Raising a 2-RDM bound without knowing the answer: 8 electrons in 6 orbitals of Fe(NO)₂H₂ with its N4–O5 bond stretched to 1.90 Å

Fe(NO)₂H₂, tetrahedral at the metal, with its N4–O5 bond stretched from 1.17 to 1.90 Å. Its heavy atoms lie in the xy plane. Bond lengths in Å: Fe–N4 1.66. We keep 8 electrons in 6 localized RHF/def2-SVP orbitals, and freeze the other 50. Filled in the mean field: 1 = s(O5), 2 = σ(Fe–N4), 3 = p(O5), 4 = pz(O5). Empty: 5 = pz(N4), 6 = σ*(N4–O5).

H = Σ h_pq E_pq + ½ Σ (pq|rs)(E_pq E_rs − δ_qr E_ps), where E_pq = a_p†a_q + b_p†b_q, and a and b annihilate up and down electrons. Our bounds are for this finite model, defined by these rounded integrals, with h_pq = h_qp, (pq|rs) = (qp|rs) = (rs|pq) and all others zero. All energies are in millihartree.
h11 = −5198, h22 = −2919, h33 = −4576, h44 = −4531, h55 = −2592, h66 = −4433, h12 = 155, h13 = −3, h16 = 101, h23 = 10, h26 = −551, h45 = 267
(11|11) = 792, (11|22) = 287, (11|33) = 762, (11|44) = 749, (11|55) = 264, (11|66) = 726, (22|22) = 603, (22|33) = 283, (22|44) = 287, (22|55) = 555, (22|66) = 354, (33|33) = 793, (33|44) = 702, (33|55) = 262, (33|66) = 685, (44|44) = 766, (44|55) = 271, (44|66) = 675, (55|55) = 660, (55|66) = 335, (66|66) = 743
(12|12) = 12, (13|13) = 155, (14|14) = 151, (15|15) = 4, (16|16) = 138, (23|23) = 4, (24|24) = 4, (25|25) = 26, (26|26) = 68, (34|34) = 39, (35|35) = 1, (36|36) = 37, (45|45) = 18, (46|46) = 36, (56|56) = 10
(11|12) = −10, (11|16) = 11, (11|23) = −1, (11|26) = 125, (11|45) = −74, (22|12) = −1, (22|13) = 1, (22|16) = −48, (22|26) = −90, (22|45) = 32, (33|12) = −14, (33|16) = −10, (33|23) = −1, (33|26) = 115, (33|45) = −67, (44|12) = −14, (44|16) = −12, (44|23) = −1, (44|26) = 111, (44|45) = −75, (55|12) = −1, (55|13) = 1, (55|16) = −43, (55|26) = −94, (55|45) = 47, (66|12) = −17, (66|16) = −24, (66|23) = −1, (66|26) = 102, (66|45) = −53
(12|16) = 38, (12|26) = −8, (12|45) = 1, (13|23) = −5, (13|36) = −9, (14|15) = −23, (14|24) = −6, (14|25) = −3, (14|46) = −10, (14|56) = 2, (15|24) = 1, (15|25) = 1, (15|46) = 1, (15|56) = −1, (16|23) = 1, (16|26) = 2, (16|45) = −7, (23|36) = 11, (24|25) = 4, (24|46) = 11, (24|56) = −3, (25|46) = −1, (25|56) = −7, (26|45) = −28, (34|35) = −6, (46|56) = −5

We want a good lower bound on the energy E of the lowest singlet, and will compare with a trial state only at the end. The variational 2-RDM (two-electron reduced density matrix) lower bound, or bootstrap, is a semidefinite program. Its unknowns are the one- and two-body moments (expectation values), and it minimizes ⟨H⟩ under conditions that the true state meets. The moments that it finds, the minimizer, need not be those of any state. They can be taken real, and averaged over spin rotations and the changes of orbitals' signs that leave H unchanged. We start with the sum rules ⟨N⟩ = 8, ⟨E_pq N⟩ = 8⟨E_pq⟩ and ⟨S²⟩ = 0, and with ⟨O†O⟩ ≥ 0 for every O that removes two electrons (the P condition), adds two (Q) or moves one (G). At each step we try further conditions, going on to larger ones, up to a limit, if none gains much. We shortlist them by their results, and from that list keep the cheapest that gains at least two thirds as much as the best.

For orbital 1, say, α1 = a1†a1, β1 = b1†b1, α1′ = 1 − α1, n1 = E11, m1 = 2 − n1, S1 is its spin, and z1, s1 and d1 project on zero, single and double occupation. Numbers are computed in floating point unless they are called proved. Proved bounds are rounded outwards. Unproved energies and gains can be off by 1 in their last digit, as we round them so that they add up. Working uses the printed numbers, an expectation value given without working uses the unrounded moments, and a 0 may be a small number rounded.

Step 1. P, Q and G give −20018.751. We show a few of the moments, rounded, in units of 10⁻⁴.
moment | meaning | minimizer
n5 | electrons in pz(N4) | 5103
m4 | holes in pz(O5) | 4984
n6 | electrons in σ*(N4–O5) | 3388
m4n5 | holes in pz(O5) times electrons in pz(N4) | 5241
m2n6 | holes in σ(Fe–N4) times electrons in σ*(N4–O5) | 3530
n5n6 | electrons in pz(N4) times electrons in σ*(N4–O5) | 3388
S4·S5 | spin correlation of pz(O5) and pz(N4) | −3447
S2·S6 | spin correlation of σ(Fe–N4) and σ*(N4–O5) | −2098
S2·S4 | spin correlation of σ(Fe–N4) and pz(O5) | −680
E62E54 | electrons from σ(Fe–N4) to σ*(N4–O5) and from pz(O5) to pz(N4) | 7397
E54 | an electron from pz(O5) to pz(N4) | 4975
E62 | an electron from σ(Fe–N4) to σ*(N4–O5) | 4346

Erdahl's T1 condition is ⟨O†O + OO†⟩ ≥ 0 for any sum O of products of three annihilators. The three-body terms cancel. T2 is like T1, but for products of a creator followed by two annihilators. The negative eigenvalues of the whole T1 matrix, over spin orbitals, add up to −2346 in those units, with most weight on products of the orbitals 255 (13%), 256 (11%), 266 (8%) and 455 (7%). Those of T2 add up to −16554, led by 4†25 (6%), 4†26 (5%), 5†46 (5%) and 6†45 (4%).

To find the numbered tests, we scan thousands of simple inequalities at the minimizer, and pick a few that it breaks, favouring short ones with a large estimated gain.

(1) An orbital that is empty or doubly occupied acts as a spin ½ (Anderson's pseudospin), which adding a pair flips. W = ¼[(n5 − 1)(n6 − 1) + (E56² + E65²)] is a product of the pseudospins of pz(N4) and σ*(N4–O5). It is ¼ or −¾ if neither is singly occupied, and otherwise 0. So W ≤ ¼(1 − s5).
⟨¼(1 − s5) − W⟩ = ⟨¼ n6 + ½ d5 − ¼ n5n6 − ½ E65²⟩ = ¼(3388) + ½(128) − ¼(3388) − ½(238) = −55, which is impossible.

(2) W = 5 S2·S6 − 3 S2·S5 vanishes unless σ(Fe–N4) has an unpaired electron. If only orbital 6 has one too, W ≥ −15/4, and if only 5 has, W ≥ −¾. If both have, W is ½ in the quartet and −4 or 3 in the doublets. So W ≥ −4 s2.
⟨4 s2 + 5 S2·S6 − 3 S2·S5⟩ = 4(2914) + 5(−2098) − 3(557) = −505, which is impossible.

Braces limit O to some orbitals. Three sets in braces give the orbitals for each of O's three factors. Doublet or quartet limits O to that spin. We can ask that a few orbitals have a positive reduced density matrix, with only the electron numbers and spins that the other orbitals can complete. Its higher moments are new unknowns, shared with any other condition on those orbitals.
A condition's cost is its number of Lagrange multipliers: one for an equation or inequality, and r(r + 1)/2 for each spin block with r rows, which makes 2034 for P, Q and G. Its least eigenvalue is that of its matrix at the current minimizer, in the moments' units, with a row for each distinct product of operators. Its gain is the rise in the bound when we add it and solve again. A density matrix has a row for each allowed state. Higher moments are chosen to make the least eigenvalue as large as possible, even where kept conditions share them.
To search for good orbitals for a type of condition, we estimate the gains of many choices, solve with up to three of the most promising, and list the best. Other candidates may just take the orbitals of a numbered test. In all we solve with 13 conditions, and list 8.
condition | cost | least eigenvalue | gain
(2) alone | 1 | – | 0.407
density matrix of {5,6} | 15 | −27 | 0.139
T1 on {2,5,6} | 37 | −127 | 0.868
quartet T2 on {2,4,6} | 45 | −104 | 1.526
(2) for every choice of orbitals | 120 | – | 0.636
doublet T1 on {2,6}{4,5}{2,4,5,6} | 136 | −216 | 4.258
T2 on {2,4}†{2,4}{5,6} | 172 | −152 | 1.717
quartet T1 | 210 | 0.38 | 0.000
We keep doublet T1 on {2,6}{4,5}{2,4,5,6}, and the bound rises to −20014.493.

Step 2. From here on we mostly pick moments that have changed a lot, or that a test below depends on.
moment | meaning | last minimizer | minimizer
d6 | σ*(N4–O5) doubly occupied | 245 | 210
z2 | σ(Fe–N4) empty | 126 | 74
S2·S5 | spin correlation of σ(Fe–N4) and pz(N4) | 557 | 498
S3·S5 | spin correlation of p(O5) and pz(N4) | −129 | −19
E62 | an electron from σ(Fe–N4) to σ*(N4–O5) | 4346 | 4482

The negative eigenvalues of T1 add up to −1243, led by 266 (19%), 455 (12%), 226 (10%) and 445 (10%). Those of T2 add up to −9218, led by 4†26 (8%), 6†45 (7%), 5†26 (5%) and 2†45 (4%).

(3) X = n6 − m2, the electrons in σ(Fe–N4) and σ*(N4–O5) less 2, takes integer values, so X² ≥ X.
⟨X⟩ = ⟨n6 − m2⟩ = 3520 − 3247 = 273
⟨X²⟩ = ⟨m2 + n6 + 2 z2 + 2 d6 − 2 m2n6⟩ = 3247 + 3520 + 2(74) + 2(210) − 2(3572) = 191
⟨½X(X − 1)⟩ = ½(191) − ½(273) = −41, which is impossible.

(4) This tests the amplitude for moving a pair from p(O5) to σ*(N4–O5) with the T1 operators u = a2a6b6, v = a2a3b3 and w = a2a4b4, writing (u,v) for ⟨u†v + vu†⟩.
(u,u) = ⟨α2α6β6 + α2′α6′β6′⟩ = ⟨α2′ − α2′α6 − α2′β6 + α6β6⟩ = 1623 − 1619 − 167 + 210 = 47
(v,v) = ⟨α2α3β3 + α2′α3′β3′⟩ = ⟨1 − α2′ − α3′ − β3′ + α2′α3′ + α2′β3′ + α3′β3′⟩ = 10000 − 1623 − 98 − 98 + 49 + 41 + 91 = 8362
(w,w) = ⟨α2α4β4 + α2′α4′β4′⟩ = ⟨1 − α2′ − α4′ − β4′ + α2′α4′ + α2′β4′ + α4′β4′⟩ = 10000 − 1623 − 2555 − 2555 + 543 + 983 + 112 = 4905
(u,v) = ⟨a6†b6†b3a3⟩ = −761
(u,w) = ⟨a6†b6†b4a4⟩ = −565
(v,w) = ⟨a4†b4†b3a3⟩ = 73
For O = 11u + v + w, (O,O) = 121(47) + 8362 + 4905 + 22(−761) + 22(−565) + 2(73) = −10072, which is impossible.

T2′ extends T2 by letting each of its two squares add its own single annihilators, on any of the same orbitals, to O.
We solve with 26 conditions, and list 12. From a long list like this one we also drop some at random, but never the best of all.
condition | cost | least eigenvalue | gain
(3) alone | 1 | – | 0.085
density matrix of {2,6} | 15 | −5.3 | 0.085
T1 on {2}{3,4,6}{3,4,6} | 51 | −85 | 0.619
quartet T1 | 210 | 0.61 | 0.000
doublet T1 on {2,4,5,6} | 210 | −129 | 0.773
T1 on {2,3,4,6} | 220 | −98 | 0.695
quartet T2 on {2,4,5,6} | 300 | −152 | 1.577
T2 on {2,4}†{5,6}{1,2,4} | 378 | −98 | 1.020
T2 on {1,2,4,5,6}†{2,5,6}{2,5,6} | 1155 | −150 | 1.063
T2 on {2,4,5,6}†{2,5,6}{2,4,5,6} | 2130 | −234 | 1.741
all of T1 | 2695 | −164 | 1.813
T2′ on {2,4,5,6} | 2928 | −325 | 3.276
We keep T2′ on {2,4,5,6}, and the bound rises to −20011.217.

Step 3.
moment | meaning | last minimizer | minimizer
m2m3 | holes in σ(Fe–N4) times holes in p(O5) | 180 | 45
S2·S4 | spin correlation of σ(Fe–N4) and pz(O5) | −660 | −733
S5·S6 | spin correlation of pz(N4) and σ*(N4–O5) | −639 | −726
E61² | a pair from s(O5) to σ*(N4–O5) | −708 | −748
E62E45 | electrons from σ(Fe–N4) to σ*(N4–O5) and from pz(N4) to pz(O5) | −82 | 241

The negative eigenvalues of T1 add up to −95, led by 266 (18%), 155 (15%), 455 (14%) and 456 (13%). Those of T2 add up to −1179, led by 4†26 (6%), 1†15 (4%), 2†26 (4%) and 1†14 (4%).

We solve with 13 conditions, and list 8.
condition | cost | least eigenvalue | gain
quartet T1 | 210 | 0.19 | 0.000
quartet T2 on {1,2,4,5,6} | 1275 | −16 | 0.387
all of T1 | 2695 | −16 | 0.080
T2′ on {1,2,5,6} | 2928 | −13 | 0.225
T2 on {1,2,4,5,6}†{1,2}{1,2,4,5,6} | 3870 | −12 | 0.429
quartet T2 | 4095 | −18 | 0.432
T2′ on {1,2,4,5,6}†{2,4,5,6}{1,2,4,5,6} | 9790 | −36 | 1.389
all of T2 | 27531 | −33 | 1.844
The last addition has cut the gain of all of T1 from 1.813 to 0.080. We keep T2′ on {1,2,4,5,6}†{2,4,5,6}{1,2,4,5,6}, and the bound rises to −20009.828.

Step 4.
moment | meaning | last minimizer | minimizer
m1n5 | holes in s(O5) times electrons in pz(N4) | 87 | 55
S1·S4 | spin correlation of s(O5) and pz(O5) | 7 | −1
S3·S6 | spin correlation of p(O5) and σ*(N4–O5) | 10 | 2
E61E45 | electrons from s(O5) to σ*(N4–O5) and from pz(N4) to pz(O5) | −74 | 91
E62E45 | electrons from σ(Fe–N4) to σ*(N4–O5) and from pz(N4) to pz(O5) | 241 | 305

The negative eigenvalues of T1 add up to −108, led by 266 (27%), 256 (16%), 366 (11%) and 255 (8%). Those of T2 add up to −724, led by 2†26 (7%), 3†26 (6%), 3†36 (5%) and 2†36 (4%).

condition | cost | least eigenvalue | gain
doublet T1 | 2485 | −24 | 0.027
all of T1 | 2695 | −24 | 0.027
T2 on {2,3,4,5,6}†{2,3,4,6}{2,3,4,5,6} | 8535 | −29 | 0.072
all of T2 | 27531 | −34 | 0.455
We keep all of T2, and the bound rises to −20009.373.

We stop here, as the conditions' gains have become small next to their total so far.

How much is still missing? The bound has risen by 9.378, while the sum of T2's negative eigenvalues, in units of 10⁻⁴, has gone from −16554 to 0. But that sum can't see what T2 itself misses, so a small one doesn't mean a small gap. To know, we need an upper bound.
A configuration lists the number of electrons in each orbital. The upper bound comes from a trial state, here the lowest singlet eigenvector, at −20008.641. Its main configurations, with their weights rounded down, are 222200 47.3%, 212111 28.3%, 222110 20.0%, 212201 2.0%, 122111 0.38%, 220202 0.34%. So the gap was 10.110 and is now 0.732, with 93% of it closed.

These four additions cost 40385. Leaving out each addition in turn would lose 0.000, 0.000, 0.000 and 0.455. So T2′ on {1,2,4,5,6}†{2,4,5,6}{1,2,4,5,6}, for one, could now be dropped. For comparison, P, Q and G would leave 4.039 with all of T1 at a cost of 2695, or 0.732 with all of T2′ at a cost of 30201.

For the conditions that we kept, the Lagrange multipliers write H as a constant plus terms with nonnegative expectation values (a sum-of-squares certificate, too long to print). Rounding them and the trial state, checking in exact arithmetic and rounding the result outwards proves −20009.374 ≤ E ≤ −20008.640.
Evaluating the certificate in the trial state shows where the remaining gap is, rounded so as to add up: 0.113 in P, 0.027 in Q, 0.012 in G and 0.580 in all of T2. The other conditions have under 0.001 each.